Two spinless fermions on a ring with two barriers

Two spinless fermions (ħ = m = 1) move in the continuum on a ring of circumference 10, with −5 ≤ x ≤ 5, in the potential v(x) = 0.2χ[−1.25, −0.75] + 0.2χ[0.5, 1.5], where χ is 1 on its interval and 0 elsewhere. They have the Gaussian repulsion w(r) = 0.5 exp(−r²) along the chord r = (10/π)|sin(πΔx/10)|. E is the lowest level without flux. What does a flux Φ of half a quantum do?

Bounds, including those on one-particle levels, are rounded outwards (lower ones down, upper ones up). Tabulated gaps come from the printed numbers.

The lowest one-particle levels are:
Φ | orbital | free wavenumber | energy to first order in v | certified at least
0 | 1 | 0 | 0 + 0.0300 | 0.0237
0 | 2, 3 | ±(1/5)π | 0.1974 + 0.0300 ± 0.0122 | 0.2137, 0.2423
0 | 4, 5 | ±(2/5)π | 0.7896 + 0.0300 ± 0.0201 | 0.7998, 0.8390
½ | 1, 2 | ±(1/10)π | 0.0493 + 0.0300 ± 0.0246 | 0.0540, 0.0992
½ | 3, 4 | ±(3/10)π | 0.4441 + 0.0300 ± 0.0110 | 0.4643, 0.4839
Dropping w gives E ≥ 0.0237 + 0.2137 = 0.2374.

A preliminary trial state gives E ≤ 0.25. Bazley's inequality w ≥ P[P(w + c)⁻¹P]⁻¹P − c holds for any projection P and shift c > 0. If P keeps the orbital products with energy under the cutoff 0.25 + c, all others stay at or above 0.25, and a finite matrix gives the bound. For the orbitals (1,2) alone, ⟨w⟩ ≈ 0.093 − 0.083 ≈ 0.010 would become 1/1.970 − 0.5 ≈ 0.008 at c = 0.5. The cutoff 0.75 keeps (1,2), (1,3) and (2,3), where 1/(w + 0.5) ≈ [[1.970, 0.001, 0.014], [0.001, 1.968, −0.001], [0.014, −0.001, 1.905]]. From unrounded entries and orbital energies, H becomes [[0.2452, −0.0001, −0.0038], [−0.0001, 0.2742, 0.0004], [−0.0038, 0.0004, 0.4811]], which gives 0.245. The final trial state's main configurations in the first eight orbitals have these uncertified weights.
orbitals | energy | in that matrix's lowest state | in the final trial state
(1,2) | 0.0237 + 0.2137 = 0.2374 | 0.9997 | 0.9989
(2,3) | 0.2137 + 0.2423 = 0.4560 | 0.0003 | 0.0003
all others | – | under 0.0005 | 0.0008

Rayleigh–Ritz gives upper bounds, and gaps are relative to w's effect, 0.00892.
c | cutoff | states | lower | upper | gap | time
0.5 | 0.75 | 3 | 0.2451 | 0.2472 | 24% | 20 ms
1 | 1.25 | 9 | 0.24586 | 0.24660 | 8.3% | 20 ms
3 | 3.25 | 22 | 0.24626 | 0.24639 | 1.5% | 20 ms
10 | 10.25 | 75 | 0.2463132 | 0.2463161 | 0.033% | 30 ms
At the fixed cutoff 3.25, c = 0.15 gives 0.245228, c = 1.5 gives 0.246171, c = 3 gives 0.246268 and c = 3.3 gives only the omitted states' 3.25 − 3.3 = −0.05. Altogether 0.2463132 ≤ E ≤ 0.2463161. Even without w, the enclosures of the orbital energies would leave a gap of 1.3×10⁻⁶.

The same method encloses the other state.
state | bound without w | main orbitals and weight | lower | upper | minus E
lowest level at Φ = ½ | 0.1532 | (1,2), over 99% | 0.1622332 | 0.1622364 | [−0.0840829, −0.0840768]
The flux lowers the ground state by between 0.0840768 and 0.0840829.

Other repulsions give:
w | ground state at Φ = 0 | at Φ = ½ | shift
0.05 exp(−r²) | [0.23841, 0.23842] | [0.15427, 0.15428] | [−0.08415, −0.08413]
0.125 exp(−r²) | [0.23983, 0.23984] | [0.15569, 0.15571] | [−0.08415, −0.08412]
0.25 exp(−r²) | [0.24209, 0.24211] | [0.15798, 0.15799] | [−0.08413, −0.08410]
0.75 exp(−r²) | [0.25015, 0.25016] | [0.16611, 0.16612] | [−0.08405, −0.08403]